Raising a lower bound with T1 and T2 operators, a few at a time: 6 electrons in 6 orbitals of ketene with its C1–H4 and C1–H5 bonds stretched to 1.75 Å

Ketene (C₂H₂O, SMILES C=C=O, with its heavy atoms numbered from the left), with its C1–H4 and C1–H5 bonds stretched from 1.07 to 1.75 Å. Bond lengths in Å: C1–C2 1.29; C2–O 1.16. We keep 6 electrons in 6 localized RHF/def2-SVP orbitals, and freeze the other 16. Filled in the mean field: 1 = σ(C1–H4), 2 = σ(C1–H5), 3 = π(C1–C2). Empty: 4 = π*(C1–C2–O), 5 = σ*(C1–H4), 6 = σ*(C1–H5).

Let a_p and b_p remove an up and a down electron from orbital p, and E_pq = a_p†a_q + b_p†b_q. Then H = Σ h_pq E_pq + ½ Σ (pq|rs) (E_pq E_rs − δ_qr E_ps) is defined by these rounded integrals, with h_pq = h_qp and (pq|rs) = (qp|rs) = (rs|pq). Any others are set to zero. That can drop small repulsion integrals, apart from their mean field, which we add to h. With that and the rounding, this H is only a model of the active space. Energies are in millihartree.
h11 = −2325, h22 = −2325, h33 = −2306, h44 = −1727, h55 = −1985, h66 = −1985, h12 = −124, h15 = −376, h16 = −25, h25 = −25, h26 = −376, h34 = −284, h56 = 14
(11|11) = 505, (11|22) = 312, (11|33) = 356, (11|44) = 317, (11|55) = 505, (11|66) = 312, (22|22) = 505, (22|33) = 356, (22|44) = 317, (22|55) = 312, (22|66) = 505, (33|33) = 485, (33|44) = 454, (33|55) = 351, (33|66) = 351, (44|44) = 501, (44|55) = 311, (44|66) = 311, (55|55) = 548, (55|66) = 314, (66|66) = 548
(12|12) = 16, (13|13) = 20, (14|14) = 15, (15|15) = 157, (16|16) = 16, (23|23) = 20, (24|24) = 15, (25|25) = 16, (26|26) = 157, (34|34) = 119, (35|35) = 13, (36|36) = 13, (45|45) = 11, (46|46) = 11, (56|56) = 16
(11|12) = 23, (11|15) = 21, (11|16) = −13, (11|25) = 29, (11|26) = 87, (11|34) = 72, (22|12) = 23, (22|15) = 87, (22|16) = 29, (22|25) = −13, (22|26) = 21, (22|34) = 72, (33|12) = 12, (33|15) = 104, (33|26) = 104, (33|34) = 25, (33|56) = −26, (44|12) = 8, (44|15) = 89, (44|26) = 89, (44|34) = −42, (44|56) = −22, (55|12) = 17, (55|15) = −11, (55|16) = −15, (55|25) = 28, (55|26) = 92, (55|34) = 77, (66|12) = 17, (66|15) = 92, (66|16) = 28, (66|25) = −15, (66|26) = −11, (66|34) = 77
(12|15) = 20, (12|16) = 11, (12|25) = 11, (12|26) = 20, (12|34) = 20, (12|56) = 8, (13|14) = 15, (13|23) = 9, (13|24) = 10, (13|35) = 15, (13|45) = 13, (14|23) = 10, (14|24) = 10, (14|35) = 12, (14|45) = 12, (15|16) = 9, (15|26) = 44, (15|34) = 37, (15|56) = −17, (16|34) = 8, (16|56) = 11, (23|24) = 15, (23|36) = 15, (23|46) = 13, (24|36) = 12, (24|46) = 12, (25|26) = 9, (25|34) = 8, (25|56) = 11, (26|34) = 37, (26|56) = −17, (35|45) = 12, (36|46) = 12

E₀ is the lowest energy of this finite-basis H for 6 electrons with total spin 0. ⟨H⟩ is linear in the moments γ_pq = ⟨E_pq⟩ and Γ(pq|rs) = ⟨E_pq E_rs⟩ − δ_qr γ_ps, the spin-free one- and two-electron reduced density matrices (RDMs). As H is real, we can take the state to be real, with γ_pq = γ_qp and Γ(pq|rs) = Γ(rs|pq) = Γ(qp|sr). Minimizing ⟨H⟩ over all values of the moments that meet a chosen set of necessary conditions is a semidefinite program, and gives a lower bound (the variational 2-RDM method, or bootstrap).

Our operators are the excitations E_pq, the triplet excitations M_pq = √6 b_p†a_q, the singlet pairs S_pq = b_q a_p + b_p a_q, the triplet pairs T_pq = √6 a_q a_p, the hole pairs S† and T†, and c_p = √2 a_p and c†. The square roots only clear fractions. Averaging a state over all directions of its spin leaves γ and Γ unchanged, so we always do so, for trial states too. Then γ and Γ determine the averages of our operators' products, through ⟨a_p†a_q⟩ = γ_pq/2, ⟨a_p†b_r†b_s a_q⟩ = [2Γ(pq|rs) + Γ(ps|rq)]/6 and ⟨a_p†a_r†a_s a_q⟩ = [Γ(pq|rs) − Γ(ps|rq)]/6, and the same with a and b exchanged.

The N-representability conditions that we impose are:
- Sum rules, two for the number of electrons and one for the total spin: Σ γ_pp = 6, Σ_r Γ(pq|rr) = 5γ_pq and Σ_r Γ(pr|rq) = −γ_pq.
- The square O†O has ⟨O†O⟩ ≥ 0 for every real combination O of the operators in a chosen basis, so that their moment matrix ⟨A†B⟩ is positive semidefinite. It has a block for each type of operator, and the constant 1 counts as type E. Complete blocks give the P (S, T), Q (S†, T†) and G (E, M) conditions.

For a cubic operator O, the three-body terms cancel in the anticommutator {O†, O} = O†O + OO†, which we take as its square. So ⟨{O†, O}⟩ ≥ 0 is one more condition on the same moments (Erdahl). Cubic operators in the basis get blocks of their own, with entries ⟨{A†, B}⟩. The blocks Ec and Ma hold the products E_pq c_r (spin 1/2) and M_pq a_r (spin 3/2), and if complete they give the T2 condition. Sc and Ta hold S_pq c_r (spin 1/2) and T_pq a_r (spin 3/2), and give T1. Not all are independent, as S_pq c_r + S_qr c_p + S_rp c_q = 0.

This H is small enough to diagonalize, so we do that first. To make a trial state, we take the main kets of the exact lowest state, and optimize and round their amplitudes. This trial state, which we don't normalize, gives an upper bound. In its kets, pq creates the singlet pair a_p†b_q† + a_q†b_p†, and pp creates a_p†b_p†.
ψ = 500|11 22 33⟩ − 104|11 33 66⟩ − 104|22 33 55⟩ − 66|11 22 44⟩ + 23|33 55 66⟩ + 15|11 23 46⟩ + 15|11 44 66⟩ + 15|13 22 45⟩ + 15|22 44 55⟩ − 11|15 26 33⟩ − 10|11 33 56⟩ − 10|22 33 56⟩ − 7|11 22 34⟩ − 6|11 25 33⟩ − 6|11 26 33⟩ − 6|12 33 55⟩ − 6|12 33 66⟩ − 6|15 22 33⟩ − 6|16 22 33⟩ − 5|11 22 55⟩ − 5|11 22 66⟩ + 5|16 33 55⟩ + 5|25 33 66⟩ − 4|11 33 55⟩ − 4|22 33 66⟩ − 4|44 55 66⟩ − 3|11 25 34⟩ − 3|11 33 44⟩ + 3|12 33 44⟩ + 3|12 33 56⟩ − 3|13 45 66⟩ − 3|16 22 34⟩ − 3|22 33 44⟩ − 3|23 46 55⟩ − 2|11 26 34⟩ + 2|11 34 66⟩ + 2|11 44 56⟩ − 2|13 24 66⟩ − 2|14 23 55⟩ − 2|15 22 34⟩ + 2|15 26 44⟩ + 2|22 34 55⟩ + 2|22 44 56⟩ − |11 35 46⟩ + |15 33 66⟩ + |15 34 66⟩ − |22 36 45⟩ + |26 33 55⟩ + |26 34 55⟩
Its energy is U ≈ −8527.069, and its correlation energy, counted from its first ket, is 94. The orbitals hold 1.91, 1.91, 1.96, 0.04, 0.09 and 0.09 electrons. By the gap we mean U minus the lower bound, and by a gain or loss a rise or fall of the lower bound. We also use E₀ to judge our progress and decide when to stop.

We start with every linear and quadratic operator in the basis. The bound is then −8534.29.

At each step we look for single operators or small groups that would rule out the current minimizer, and shortlist them, mainly by cheap estimates that use ψ. We try each candidate by solving again, and keep the one that raises the bound most per operator. Those that we show or work through are picked afterwards: the winner, and a sample that favours large gains and violations. Choices are made before rounding, and ties or very near ties are broken arbitrarily. Gains, losses and computed bounds follow from the rounded gaps, so a very small gain or loss shows as zero. Moments, matrix entries, weights and other diagnostics are each rounded from unrounded values, so they can disagree in the last digits, or show as zero when small. Numbers are computed in floating point unless they are called proved. Proved bounds are rounded outwards, and the windows between them come from the printed numbers, as do percentages. By the minimizer we mean the optimal moments, taken near their analytic centre if they aren't unique.

The dual solution is a certificate: it writes ⟨H⟩ as the bound plus nonnegative terms, such as weighted squares. A term's slack is its value in ψ, so the slacks add up to the gap and show where the bound, or ψ, falls short. In a tight certificate, an operator's square can therefore have a large weight only if the operator nearly annihilates ψ. A certificate's split into squares isn't unique, so squares that we quote in different places can come from different splits. If a square averages to −v at the minimizer, forcing it up to zero should raise the bound by about kv²/2, where k is its stiffness. A new operator often gains more than that, since it allows other squares too. One extra solve gives the stiffness of every square: 1/k = gᵀ(∇²Φ)⁻¹g, where g is the gradient of that average with respect to the independent moments, and Φ = −μ Σ log det is the interior-point solver's barrier, summed over the blocks and scalar inequalities, at the central path's point with μ = gap/200.

Step 1. The gap is 7.22. We try 18 candidates, and show 7.
The off-diagonal moments that lower the minimizer's energy most, relative to ψ, are Γ(15|26) = −0.128 (−0.096 in ψ; coefficient 88 in ⟨H⟩, counting every term with this moment), Γ(34|34) = −0.281 (−0.259 in ψ; coefficient 119 in ⟨H⟩), Γ(15|15) = −0.411 (−0.396 in ψ; coefficient 157 in ⟨H⟩) and Γ(26|26) = −0.411 (−0.396 in ψ; coefficient 157 in ⟨H⟩).
add | lowest eigenvector of the enlarged matrix | eigenvalue −v | eigenvector's square in ψ | k | kv²/2 | gain
E23c3, E64c3 | 0.9 E64c3 + 0.4 E23c3 | −0.020 | 0.0045 | 1400 | 0.28 | 0.34
M43a4, M51a4, M62a4 | M43a4 − 0.2 M51a4 − 0.2 M62a4 | −0.035 | 0.0045 | 2500 | 1.5 | 1.31
M43a4, M62a4 | M43a4 − 0.2 M62a4 | −0.018 | 0.012 | 2300 | 0.37 | 0.38
M53a4 | M53a4 | −0.0042 | 0.0065 | 630 | 0.01 | 0.02
S24c3 | S24c3 | −0.0050 | 0.0076 | 890 | 0.01 | 0.03
T15a6 | T15a6 | −0.0077 | 0.0054 | 670 | 0.02 | 0.03
T23a4 | T23a4 | −0.0077 | 0.0054 | 670 | 0.02 | 0.03
We keep M43a4, M51a4 and M62a4. The new certificate has M51a4 in the square of M43a4 − 0.2 M51a4 − 0.2 M62a4, with weight 51, and its cross terms with M51a4 supply 21 of the coefficient 74 of Γ(15|43) in ⟨H⟩.

Step 2. The gap is 5.91. We try 48 candidates, and show 5.
Terms with most slack, taking at most one from each block: the square of E34 + 0.85 E15 + 0.85 E26 − 0.64 + … with weight 107 has 0.7; the square of S44 + 0.24 S55 + 0.24 S66 + 0.19 S15 + … with weight 65 has 0.34.
Gains from some candidates: M12a3 → 0.03; M13a5, M23a6 and M33a4 → 0.21; M21a4 → 0.05; S44c3 → 0.13; T13a5, T23a6 and T45a6 → 0.15.
A larger group can help where its members can't. So when progress is slow, we may also add many of a block's operators at once, and repeatedly drop those that the certificate needs least. Of the groups along the way that are small enough for one step (never over 14) and keep over 15% of the gain that the pruning starts with, we take the one that gains most per operator. Blocks that are hardly violated or lack fewer than four operators are left out. A dash means that the operators added gain too little to be worth pruning, or that pruning left no such group. In blocks Ec, Ma and Sc the pruning starts from only 64 of the missing operators.
block | lowest eigenvalue if complete | missing operators | gain from all | group left by pruning | its gain | per operator
Ec | −0.045 | 216 | 5.48 | – | – | –
Ma | −0.046 | 87 | 3.69 | M31a6, M32a5, M32a6, M41a5, M42a6 | 0.55 | 0.11
Sc | −0.056 | 90 | 3.97 | S15c2, S15c6, S22c6, S23c4, S25c1, S26c5, S33c6, S36c4, S44c1, S45c3, S55c1, S55c2, S66c1, S66c2 | 1.32 | 0.094
Ta | −0.013 | 20 | 0.55 | T12a4, T13a4, T13a5, T14a5, T23a4, T23a6, T24a6, T34a5, T34a6, T45a6 | 0.42 | 0.042
We keep S44c3, which takes three electrons from π(C1–C2) and π*(C1–C2–O).

Step 3. The gap is 5.78. We try 48 candidates, and show 11.
Slack in each block or other part of the certificate, leaving out any that rounds to zero: E 3.1, M 0.8, S 0.7, S† 0.5, T† 0.5, Ma 0.2.
(a) The minimizer has γ44 = 0.049 (0.043 in ψ) and Γ(33|44) = 0.005 (0.009 in ψ). For A = S44c3 and B = S12c3,
⟨{A†, A}⟩ = 8 − 4γ33 − 8γ44 + 4Γ(33|44) + 4Γ(44|44) = 0
⟨{A†, B}⟩ = 4Γ(14|24) = −0.19, ⟨{B†, B}⟩ = 4 − 2γ11 − 2γ22 − 2γ33 + 2Γ(11|22) + Γ(11|33) + 2Γ(12|21) + Γ(22|33) = 3.56
So O = A + 0.05B has ⟨{O†, O}⟩ = −0.010, against 0.0071 in ψ.
Adding S12c3 would give the enlarged matrix the lowest eigenvalue −0.010, whose eigenvector's square has stiffness 1800, which suggests a gain of 0.09. It gains 0.15.
(b) The minimizer has Γ(44|44) = 0.039 (0.035 in ψ) and Γ(13|45) = −0.055 (−0.043 in ψ; coefficient 26 in ⟨H⟩). For A = M43a4, B = M51a4, C = M62a4 and D = M12a4,
⟨{A†, A}⟩ = 3γ44 − Γ(33|44) − 2Γ(34|43) − 3Γ(44|44) = 0.0295
⟨{A†, B}⟩ = −2Γ(13|45) − Γ(15|43) = 0.0747, ⟨{B†, B}⟩ = 3γ55 + Γ(11|44) − 2Γ(11|55) − Γ(14|41) − Γ(15|51) − 2Γ(44|55) − Γ(45|54) = 0.353
⟨{A†, C}⟩ = −2Γ(23|46) − Γ(26|43) = 0.0747, ⟨{B†, C}⟩ = −2Γ(12|65) − Γ(15|62) = 0.024, ⟨{C†, C}⟩ = 3γ66 + Γ(22|44) − 2Γ(22|66) − Γ(24|42) − Γ(26|62) − 2Γ(44|66) − Γ(46|64) = 0.353
⟨{A†, D}⟩ = −Γ(12|34) − 2Γ(14|32) = 0.036, ⟨{B†, D}⟩ = −3Γ(12|15) = 0.027, ⟨{C†, D}⟩ = 3γ16 − Γ(12|26) − Γ(14|46) − 2Γ(16|22) − 2Γ(16|44) = 0.000, ⟨{D†, D}⟩ = 3γ11 − 2Γ(11|22) − 2Γ(11|44) − Γ(12|21) − Γ(14|41) + Γ(22|44) − Γ(24|42) = 0.26
So O = A − 0.2B − 0.2C − 0.1D has ⟨{O†, O}⟩ = −0.0036, against 0.0060 in ψ.
Adding M12a4 would give eigenvalue −0.0032 and stiffness 7400, so we expect 0.04. It gains 0.09.
Gains from other candidates: M13a6 → 0.02; M21a4 → 0.09; M33a4 → 0.03; M41a5 → 0.03; S36c2, S46c2 and S66c3 → 0.13; S55c3, S56c3 and S66c3 → 0.21; S56c3 → 0.02; S66c3 → 0.09; T13a5, T23a6 and T45a6 → 0.13.
We keep S12c3, which takes three electrons from σ(C1–H4), σ(C1–H5) and π(C1–C2).

Step 4. The gap is 5.63. We try 48 candidates, and show 9.
(a) The minimizer has Γ(13|45) = −0.056 (−0.043 in ψ; coefficient 26 in ⟨H⟩) and Γ(23|46) = −0.056 (−0.043 in ψ; coefficient 26 in ⟨H⟩). For A = M43a4, B = M51a4, C = M62a4 and D = M21a4,
⟨{A†, A}⟩ = 3γ44 − Γ(33|44) − 2Γ(34|43) − 3Γ(44|44) = 0.0308
⟨{A†, B}⟩ = −2Γ(13|45) − Γ(15|43) = 0.0770, ⟨{B†, B}⟩ = 3γ55 + Γ(11|44) − 2Γ(11|55) − Γ(14|41) − Γ(15|51) − 2Γ(44|55) − Γ(45|54) = 0.357
⟨{A†, C}⟩ = −2Γ(23|46) − Γ(26|43) = 0.0770, ⟨{B†, C}⟩ = −2Γ(12|65) − Γ(15|62) = 0.028, ⟨{C†, C}⟩ = 3γ66 + Γ(22|44) − 2Γ(22|66) − Γ(24|42) − Γ(26|62) − 2Γ(44|66) − Γ(46|64) = 0.357
⟨{A†, D}⟩ = −Γ(12|43) − 2Γ(13|42) = 0.036, ⟨{B†, D}⟩ = 3γ25 − 2Γ(11|25) − Γ(12|51) − Γ(24|45) − 2Γ(25|44) = 0.001, ⟨{C†, D}⟩ = −3Γ(12|62) = 0.028, ⟨{D†, D}⟩ = 3γ22 − 2Γ(11|22) + Γ(11|44) − Γ(12|21) − Γ(14|41) − 2Γ(22|44) − Γ(24|42) = 0.26
So O = A − 0.2B − 0.2C − 0.1D has ⟨{O†, O}⟩ = −0.0034, against 0.0060 in ψ.
Adding M21a4 would give eigenvalue −0.0033 and stiffness 7400, so we expect 0.04. It gains 0.09.
(b) The minimizer has γ44 = 0.049 (0.043 in ψ) and Γ(33|44) = 0.005 (0.009 in ψ). For A = S44c3, B = S55c3 and C = S12c3,
⟨{A†, A}⟩ = 8 − 4γ33 − 8γ44 + 4Γ(33|44) + 4Γ(44|44) = 0.0044
⟨{A†, B}⟩ = 4Γ(45|45) = 0.057, ⟨{B†, B}⟩ = 8 − 4γ33 − 8γ55 + 4Γ(33|55) + 4Γ(55|55) = 0.50
⟨{A†, C}⟩ = 4Γ(14|24) = −0.13, ⟨{B†, C}⟩ = 4Γ(15|25) = 0.05, ⟨{C†, C}⟩ = 4 − 2γ11 − 2γ22 − 2γ33 + 2Γ(11|22) + Γ(11|33) + 2Γ(12|21) + Γ(22|33) = 3.56
So O = A − 0.1B + 0.04C has ⟨{O†, O}⟩ = −0.0071, against 0.0053 in ψ.
Adding S55c3 would give eigenvalue −0.0067 and stiffness 3400, so we expect 0.08. It gains 0.12.
Gains from other candidates: M12a4 → 0.09; M33a4 → 0.02; S25c6 → 0.00; S55c3 and S56c3 → 0.18; S55c3, S56c3 and S66c3 → 0.30; S56c3 and S66c3 → 0.18; S66c3 → 0.12.
We keep S55c3, which takes three electrons from π(C1–C2) and σ*(C1–H4).

Step 5. The gap is 5.51. We try 48 candidates, and show 7.
The minimizer has Γ(55|55) = 0.094 (0.084 in ψ). For A = M53a5, B = M51a4 and C = M53a6,
⟨{A†, A}⟩ = 3γ55 − Γ(33|55) − 2Γ(35|53) − 3Γ(55|55) = 0.019
⟨{A†, B}⟩ = Γ(13|45) − Γ(15|43) = −0.092, ⟨{B†, B}⟩ = 3γ55 + Γ(11|44) − 2Γ(11|55) − Γ(14|41) − Γ(15|51) − 2Γ(44|55) − Γ(45|54) = 0.36
⟨{A†, C}⟩ = Γ(33|56) − Γ(35|63) − 3Γ(55|56) = 0.046, ⟨{B†, C}⟩ = Γ(13|46) − Γ(16|43) = −0.01, ⟨{C†, C}⟩ = 3γ55 − 2Γ(33|55) + Γ(33|66) − Γ(35|53) − Γ(36|63) − 2Γ(55|66) − Γ(56|65) = 0.27
So O = A + 0.2B − 0.2C has ⟨{O†, O}⟩ = −0.010, against 0.014 in ψ.
Adding M53a5 and M53a6 would give eigenvalue −0.013 and stiffness 580, so we expect 0.05. They gain 0.06, and separately they gain 0.02 and 0.01.
Other candidates:
add | eigenvector | −v | in ψ | k | kv²/2 | gain
M11a3 | 0.8 M43a4 − 0.5 M11a3 − 0.2 M51a4 − 0.2 M62a4 | −0.0024 | 0.0048 | 1800 | 0.01 | 0.01
M12a4 | M43a4 − 0.2 M62a4 − 0.2 M51a4 − 0.1 M12a4 | −0.0035 | 0.0064 | 7000 | 0.04 | 0.10
M53a5 | 0.8 M53a5 − 0.5 M43a4 + 0.3 M51a4 + 0.08 M62a4 | −0.0072 | 0.011 | 620 | 0.02 | 0.02
S45c1 | 0.8 S45c1 − 0.5 S44c3 + 0.2 S55c3 + … | −0.0049 | 0.0061 | 1400 | 0.02 | 0.02
S56c3 | S44c3 + 0.3 S56c3 − 0.1 S55c3 + 0.05 S12c3 | −0.0082 | 0.011 | 670 | 0.02 | 0.06
S66c3 | S44c3 − 0.1 S66c3 − 0.06 S55c3 + 0.04 S12c3 | −0.0058 | 0.0048 | 4000 | 0.07 | 0.12
We keep S66c3, which takes three electrons from π(C1–C2) and σ*(C1–H5).

Step 6. The gap is 5.39. We try 51 candidates, and show 7.
Gains from some candidates: M12a4 → 0.10; M53a5 → 0.01; S25c6 → 0.01; S35c6 → 0.04; S46c1 → 0.02; S56c3 → 0.06; T13a4, T23a4 and T34a6 → 0.03.
We again add many operators at once and prune them. In blocks Ec, Ma and Sc the pruning starts from only 64 of the missing operators.
block | lowest eigenvalue if complete | missing operators | gain from all | group left by pruning | its gain | per operator
Ec | −0.044 | 216 | 4.96 | E11c3, E13c1, E22c3, E23c2, E33c3, E34c4, E44c3, E45c1, E46c2, E54c1, E55c3, E64c2, E66c3 | 0.25 | 0.019
Ma | −0.039 | 87 | 3.19 | M11a5, M22a6, M31a4, M32a4, M41a4, M42a4, M43a5, M43a6, M51a5, M53a4, M62a6, M63a4 | 0.77 | 0.064
Sc | −0.048 | 86 | 3.45 | S13c6, S14c5, S23c5, S24c6, S33c4, S45c1, S46c2 | 0.64 | 0.091
Ta | −0.011 | 20 | 0.48 | T12a4, T13a5, T14a5, T23a6, T24a6, T45a6 | 0.33 | 0.055
We keep M12a4, which takes two electrons from σ(C1–H5) and π*(C1–C2–O) and puts one into σ(C1–H4).

Step 7. The gap is 5.29. We try 48 candidates, and show 10.
The minimizer has γ44 = 0.048 (0.043 in ψ) and Γ(22|33) = 3.714 (3.736 in ψ). For A = T23a4, B = T13a4 and C = T34a5,
⟨{A†, A}⟩ = 6 − 3γ22 − 3γ33 − 3γ44 + Γ(22|33) + Γ(22|44) − Γ(23|32) − Γ(24|42) + Γ(33|44) − Γ(34|43) = 0.004
⟨{A†, B}⟩ = −3γ12 + Γ(12|33) + Γ(12|44) − Γ(13|32) − Γ(14|42) = 0.011, ⟨{B†, B}⟩ = 6 − 3γ11 − 3γ33 − 3γ44 + Γ(11|33) + Γ(11|44) − Γ(13|31) − Γ(14|41) + Γ(33|44) − Γ(34|43) = 0.004
⟨{A†, C}⟩ = −3γ25 − Γ(23|35) − Γ(24|45) + Γ(25|33) + Γ(25|44) = −0.009, ⟨{B†, C}⟩ = −3γ15 − Γ(13|35) − Γ(14|45) + Γ(15|33) + Γ(15|44) = 0.005, ⟨{C†, C}⟩ = 6 − 3γ33 − 3γ44 − 3γ55 + Γ(33|44) + Γ(33|55) − Γ(34|43) − Γ(35|53) + Γ(44|55) − Γ(45|54) = 0.02
So O = A − 0.9B + 0.5C has ⟨{O†, O}⟩ = −0.021, against 0.012 in ψ.
Adding T13a4, T23a4 and T34a5 would give eigenvalue −0.010 and stiffness 590, so we expect 0.03. They gain 0.03, though none of them helps alone.
Other candidates:
add | eigenvector | −v | in ψ | k | kv²/2 | gain
M11a3, M63a6 | 0.8 M63a6 + 0.5 M11a3 − 0.3 M43a4 + 0.3 M62a4 + … | −0.013 | 0.012 | 400 | 0.03 | 0.04
M21a4 | 0.9 M43a4 − 0.2 M51a4 − 0.2 M62a4 − 0.2 M21a4 + … | −0.0059 | 0.010 | 4100 | 0.07 | 0.15
M22a3, M53a5, M53a6 | 0.8 M53a5 + 0.5 M22a3 + 0.2 M51a4 − 0.2 M43a4 + … | −0.019 | 0.011 | 430 | 0.08 | 0.10
M63a5, M63a6 | 0.9 M63a6 − 0.3 M43a4 + 0.3 M62a4 − 0.1 M63a5 + … | −0.014 | 0.011 | 560 | 0.05 | 0.06
S22c3 | S44c3 − 0.2 S66c3 − 0.07 S55c3 − 0.03 S22c3 + … | −0.0018 | 0.0036 | 4900 | 0.01 | 0.02
S25c6 | S25c6 | −0.0077 | 0.0091 | 510 | 0.02 | 0.01
S36c5 | S44c3 − 0.2 S36c5 − 0.08 S55c3 − 0.07 S66c3 + … | −0.0023 | 0.0049 | 6000 | 0.02 | 0.04
S46c2 | 0.9 S46c2 − 0.3 S44c3 + 0.2 S66c3 + … | −0.0030 | 0.0066 | 1100 | <0.01 | 0.00
S56c3 | 0.9 S44c3 + 0.3 S56c3 − 0.09 S55c3 − 0.08 S66c3 + … | −0.010 | 0.011 | 550 | 0.03 | 0.07
We keep M21a4, which takes two electrons from σ(C1–H4) and π*(C1–C2–O) and puts one into σ(C1–H5).

Step 8. The gap is 5.14. We try 51 candidates, and show 10.
add | eigenvector | −v | in ψ | k | kv²/2 | gain
M11a3, M53a5, M63a5, M63a6 | 0.7 M63a6 + 0.4 M11a3 − 0.4 M53a5 + 0.2 M62a4 + … | −0.022 | 0.012 | 630 | 0.15 | 0.33
M52a4 | M43a4 − 0.2 M62a4 − 0.2 M51a4 + 0.1 M52a4 + … | −0.0016 | 0.0061 | 4900 | 0.01 | 0.02
M63a5, M63a6 | 0.9 M63a6 + 0.3 M62a4 − 0.2 M43a4 − 0.1 M63a5 + … | −0.014 | 0.011 | 590 | 0.06 | 0.09
M63a6 | 0.9 M63a6 + 0.3 M62a4 − 0.2 M43a4 + 0.03 M51a4 + … | −0.0083 | 0.012 | 590 | 0.02 | 0.02
S15c2, S55c2, S56c1, S66c2 | 0.7 S66c2 − 0.6 S56c1 + 0.4 S15c2 − 0.2 S55c2 | −0.022 | 0.011 | 1100 | 0.27 | 0.26
S36c5 | S44c3 − 0.2 S36c5 − 0.08 S55c3 − 0.07 S66c3 + … | −0.0023 | 0.0046 | 6500 | 0.02 | 0.04
S46c1 | S44c3 − 0.08 S46c1 − 0.07 S55c3 − 0.07 S66c3 + … | −0.0013 | 0.0041 | 9200 | 0.01 | 0.02
S55c1, S56c2, S66c1 | 0.7 S56c2 − 0.7 S55c1 + 0.2 S66c1 | −0.016 | 0.010 | 880 | 0.11 | 0.12
S56c3 | 0.9 S44c3 + 0.3 S56c3 − 0.08 S55c3 − 0.08 S66c3 + … | −0.010 | 0.011 | 560 | 0.03 | 0.07
T12a4, T13a5, T23a6, T45a6 | 0.7 T13a5 − 0.7 T23a6 + 0.1 T12a4 + 0.03 T45a6 | −0.0074 | 0.0055 | 5200 | 0.14 | 0.20
We keep M11a3, M53a5, M63a5 and M63a6. The new certificate has M63a5 in the square of M43a4 + 0.81 M53a5 − 0.79 M11a3 − 0.2 M63a6 + 0.12 M63a5 + …, with weight 20, and its cross terms with M63a5 supply −8.9 of the coefficient −52 of Γ(33|56) in ⟨H⟩.

Step 9. The gap is 4.81. We try 48 candidates, and show 6.
Gains from some candidates: E13c3, E54c3 and E63c4 → 0.04; M21a3 → 0.08; M53a6 → 0.08; M61a4 → 0.05; T13a4 and T23a4 → 0.08; T15a6 and T25a6 → 0.08.
We again add many operators at once and prune them. In blocks Ec, Ma and Sc the pruning starts from only 64 of the missing operators.
block | lowest eigenvalue if complete | missing operators | gain from all | group left by pruning | its gain | per operator
Ec | −0.043 | 216 | 4.38 | E11c3, E13c1, E22c3, E23c2, E33c3, E34c4, E44c3, E54c1, E55c3, E64c2, E66c3 | 0.11 | 0.010
Ma | −0.041 | 81 | 2.61 | M13a5, M23a6, M31a5, M32a6, M33a4, M45a6, M53a4, M63a4 | 0.43 | 0.054
Sc | −0.047 | 86 | 2.87 | S15c6, S22c5, S25c1, S26c1, S55c1, S55c2, S56c2, S66c1, S66c2 | 0.65 | 0.072
Ta | −0.022 | 20 | 0.30 | T13a4, T23a4 | 0.08 | 0.040
We keep M21a3, which takes two electrons from σ(C1–H4) and π(C1–C2) and puts one into σ(C1–H5).

In tables, O combines the new operators, and perhaps some already in the basis, so that its square has a negative average at the minimizer.

Steps 10 to 12, showing only what we keep:
step | gap | add | O | ⟨{O†, O}⟩ | in ψ | gain
10 | 4.73 | M24a5 | M43a4 + 0.8 M53a5 − 0.6 M11a3 − 0.2 M62a4 + 0.1 M63a5 − 0.03 M24a5 | −0.0018 | 0.0076 | 0.09
11 | 4.64 | M14a6 | M43a4 − 0.19 M51a4 − 0.19 M62a4 − 0.05 M12a4 − 0.05 M21a4 − 0.01 M14a6 | −0.00040 | 0.0043 | 0.06
12 | 4.58 | M53a6 | M53a5 − 0.5 M11a3 + 0.2 M51a4 − 0.15 M53a6 + 0.02 M14a6 − 0.01 M24a5 | −0.0020 | 0.0076 | 0.07

Step 13. The gap is 4.51. We try 48 candidates, and show 4.
Gains from some candidates: M33a4 → 0.06; S11c3 → 0.03; S26c1, S55c1 and S66c1 → 0.08; T13a4 and T23a4 → 0.03.
We again add many operators at once and prune them. In blocks Ec, Ma and Sc the pruning starts from only 64 of the missing operators.
block | lowest eigenvalue if complete | missing operators | gain from all | group left by pruning | its gain | per operator
Ec | −0.039 | 216 | 4.08 | – | – | –
Ma | −0.033 | 77 | 2.31 | M14a5, M24a6, M31a5, M32a6, M41a2, M41a5, M42a6, M45a6 | 0.38 | 0.048
Sc | −0.045 | 86 | 2.57 | S11c6, S15c2, S15c6, S22c5, S26c1, S26c5, S33c4, S55c1, S55c2, S66c1, S66c2 | 0.72 | 0.065
Ta | −0.015 | 20 | 0.15 | – | – | –
We keep S11c6, S15c2, S15c6, S22c5, S26c1, S26c5, S33c4, S55c1, S55c2, S66c1 and S66c2.

Steps 14 to 16, showing only what we keep:
step | gap | add | O | ⟨{O†, O}⟩ | in ψ | gain
14 | 3.79 | M33a4 | M43a4 − 0.7 M53a5 − 0.7 M63a6 + 0.5 M33a4 − 0.35 M62a4 − 0.3 M51a4 | −0.0063 | 0.017 | 0.09
15 | 3.70 | S16c5 | S16c5 + 0.8 S66c2 + 0.1 S22c5 | −0.0092 | 0.0074 | 0.08
16 | 3.62 | S25c6 | S25c6 + S55c1 + 0.1 S11c6 | −0.0051 | 0.0084 | 0.05

Step 17. The gap is 3.57. We try 52 candidates, and show 6.
Slack by part: E 1.62, M 0.29, S 0.21, S† 0.35, T† 0.21, Ma 0.43, Sc 0.46.
Off the diagonal, the energy is lowered most by Γ(15|26) = −0.120 (−0.096 in ψ; coefficient 88 in ⟨H⟩), Γ(15|34) = −0.090 (−0.075 in ψ; coefficient 74 in ⟨H⟩), Γ(26|34) = −0.090 (−0.075 in ψ; coefficient 74 in ⟨H⟩) and γ15 = −0.0142 (−0.0155 in ψ; coefficient −752 in ⟨H⟩).
Gains from some candidates: M12a3, M31a2 and M32a6 → 0.05; M13a6 → 0.04; M13a6 and M31a6 → 0.05; S11c2 → 0.03; S33c2 → 0.03; S34c6 → 0.02.
We again add many operators at once and prune them. In blocks Ec, Ma and Sc the pruning starts from only 64 of the missing operators.
block | lowest eigenvalue if complete | missing operators | gain from all | group left by pruning | its gain | per operator
Ec | −0.026 | 216 | 3.14 | E11c3, E13c1, E13c6, E14c5, E15c4, E22c3, E23c2, E24c6, E32c1, E34c4, E44c3, E54c1, E64c2 | 0.02 | 0.002
Ma | −0.030 | 76 | 1.54 | M13a5, M23a6, M31a5, M31a6, M32a5, M32a6, M41a2, M41a5, M42a6, M45a6 | 0.36 | 0.036
Sc | −0.030 | 73 | 1.63 | S11c2, S11c5, S12c6, S13c4, S22c1, S22c6, S33c5, S34c5, S34c6, S44c1, S44c2, S55c6, S66c5 | 0.67 | 0.052
Ta | −0.0093 | 20 | 0.08 | – | – | –
We keep S11c2, S11c5, S12c6, S13c4, S22c1, S22c6, S33c5, S34c5, S34c6, S44c1, S44c2, S55c6 and S66c5.

At steps 11, 14 and 16 we also tried adding many operators at once and pruning them, but got no better small group. With 44 operators added, the bound is −8529.967 and the gap is 2.898. We stop here to keep the program small.

To judge what completing one block would gain, we can add up kv²/2 over the negative eigenvectors that it would have at the last minimizer:
block | lowest eigenvalue | Σ kv²/2 | gain
Ec | −0.018 | 3.9 | 2.469
Ma | −0.019 | 1.1 | 1.109
Sc | −0.019 | 0.64 | 0.958
Ta | −0.0060 | 0.049 | 0.060
Completing every cubic block would leave a gap of 0.421.

Call an orbital full if it holds over 1.5 electrons in ψ, empty if under 0.5, and otherwise half-full. This is what the bound loses when a whole class of operators is taken out of the basis, leaving aside the constant and any linear operators:
block | takes electrons from | puts them into | operators | loss
Ma | full, full | full | 2 | 0.12
Ma | empty, full | full | 3 | 0.25
Ma | empty, empty | full | 2 | 0.089
Ma | empty, full | empty | 7 | 1.48
Sc | full, full, full | – | 3 | 0.38
Sc | empty, full, full | – | 10 | 0.87
Sc | empty, empty, full | – | 15 | 1.77
Sc | empty, empty, empty | – | 2 | 0.13

The sum-of-squares certificate for the conditions that we chose, rounded to rational numbers and verified in exact arithmetic, proves E₀ ≥ −8529.968. These are some of its main squares:
weight | operator | slack
186 | E15 + 0.28 E26 + 0.23 E51 + 0.18 E34 + … | 0.38
83 | M43a4 − 0.2 M62a4 − 0.17 M51a4 + 0.16 M33a4 + … | 0.29
36 | S55c1 + 0.64 S11c5 − 0.22 S16c5 − 0.19 S15c6 + … | 0.08
34 | S66c2 + 0.53 S22c6 − 0.28 S26c5 − 0.24 S26c1 + … | 0.08
20 | M53a5 − 0.93 M11a3 + 0.2 M51a4 − 0.12 M63a6 + … | 0.14
19 | S26c5 + 0.61 S15c6 + 0.59 S34c5 + 0.55 S16c5 + … | 0.11
To see why E15 and E51 go together, note that E15|22 33 55⟩ = E51|11 22 33⟩. These kets have amplitudes −104 and 500 in ψ, so they cancel in E15 + 0.21 E51. Its square averages to 0.010 in ψ, against 0.092 for E15 alone.
Since S66c2 takes an electron from the nearly empty σ*(C1–H5), and its adjoint puts an electron into the nearly full σ(C1–H5), both nearly annihilate ψ, and its square averages to only 0.0069 there.
Since S26c5 takes an electron from the nearly empty σ*(C1–H4), and its adjoint puts an electron into the nearly full σ(C1–H5), both nearly annihilate ψ, and its square averages to only 0.018 there.

With the trial state, we have proved −8529.968 ≤ E₀ ≤ −8527.069, a window of 2.899, or 3.1% of ψ's correlation energy. Our earlier diagonalization gave E₀ ≈ −8527.237, so the lower bound is off by 2.731 and the upper by 0.168.